A sum of squares for two coupled anharmonic coordinates

(a) A particle in two dimensions has H = −∇² + V with V = x⁴/4 + 2x²y² + 9y⁴ + x² (ħ²/2m = 1). E₀ is its lowest energy. Enclose E₀ between a sum of squares and a Gaussian.
(b) As in (a), with V = 4x⁴ + 2x²y² + 9y⁴ + x².
(c) As in (a), with V = 9x⁴ + 2x²y² + 9y⁴ + x².

Bounds are rounded outwards (lower ones down, upper ones up). Gaps and percentages come from the rounded numbers as printed.

(a) For any real vector field W, H = ΣAᵢ†Aᵢ + U with Aᵢ = ∂ᵢ + Wᵢ and U = V + div W − |W|². So E₀ ≥ min U.

W = (5x/4, 5y/4) has div W = 5/2 and |W|² = 25x²/16 + 25y²/16, so
  U = x⁴/4 + 2x²y² + 9y⁴ − 9x²/16 − 25y²/16 + 5/2
    = (1/4)(x² + 4y² − 9/8)² + 5(y² − 1/32)² + y² + 2231/1024
and E₀ ≥ 2231/1024 > 2.17.

W = (4x/3, 7y/3) has div W = 11/3 and |W|² = 16x²/9 + 49y²/9, so
  U = x⁴/4 + 2x²y² + 9y⁴ − 7x²/9 − 49y²/9 + 11/3
    = (1/4)(x² + 4y² − 14/9)² + 5(y² − 7/30)² + 4519/1620
and E₀ ≥ 4519/1620 > 2.78.

Upper bound. Let ψ² be Gaussian with variances (α, β) and mean 0, so that its kinetic energy is 1/(4α) + 1/(4β). Here ⟨V⟩ = 3α²/4 + 2αβ + 27β² + α. With α = 1/3 and β = 1/6, E₀ ≤ (3/4 + 3/2) + (1/12 + 1/9 + 3/4 + 1/3) = 127/36 < 3.53.

So 2.78 ≤ E₀ ≤ 3.53, a gap of 22% of the zero-point energy. Numerically (uncertified) E₀ ≈ 3.476. On the same scale the lower bounds 2.17 and 2.78 miss it by 38% and 20%, and the upper by 1.6%.

(b) W = (2x, 2y) has div W = 4 and |W|² = 4x² + 4y², so
  U = 4x⁴ + 2x²y² + 9y⁴ − 3x² − 4y² + 4
    = 4(x² + y²/4 − 3/8)² + (35/4)(y² − 13/70)² + 439/140
and E₀ ≥ 439/140 > 3.13.

Upper bound. Here ⟨V⟩ = 12α² + 2αβ + 27β² + α. With α = 3/16 and β = 3/16, E₀ ≤ (4/3 + 4/3) + (27/64 + 9/128 + 243/256 + 3/16) = 3299/768 < 4.30.

So 3.13 ≤ E₀ ≤ 4.30, a gap of 28% of the zero-point energy. Numerically (uncertified) E₀ ≈ 4.181. On the same scale the lower bound misses it by 25%, and the upper by 2.8%.

(c) W = (2x, 2y) has div W = 4 and |W|² = 4x² + 4y², so
  U = 9x⁴ + 2x²y² + 9y⁴ − 3x² − 4y² + 4
    = 9(x² + y²/9 − 1/6)² + (80/9)(y² − 33/160)² + 1079/320
and E₀ ≥ 1079/320 > 3.37.

Upper bound. Here ⟨V⟩ = 27α² + 2αβ + 27β² + α. With α = 1/6 and β = 1/6, E₀ ≤ (3/2 + 3/2) + (3/4 + 1/18 + 3/4 + 1/6) = 85/18 < 4.73.

So 3.37 ≤ E₀ ≤ 4.73, a gap of 29% of the zero-point energy. Numerically (uncertified) E₀ ≈ 4.639. On the same scale the lower bound misses it by 27%, and the upper by 2.0%.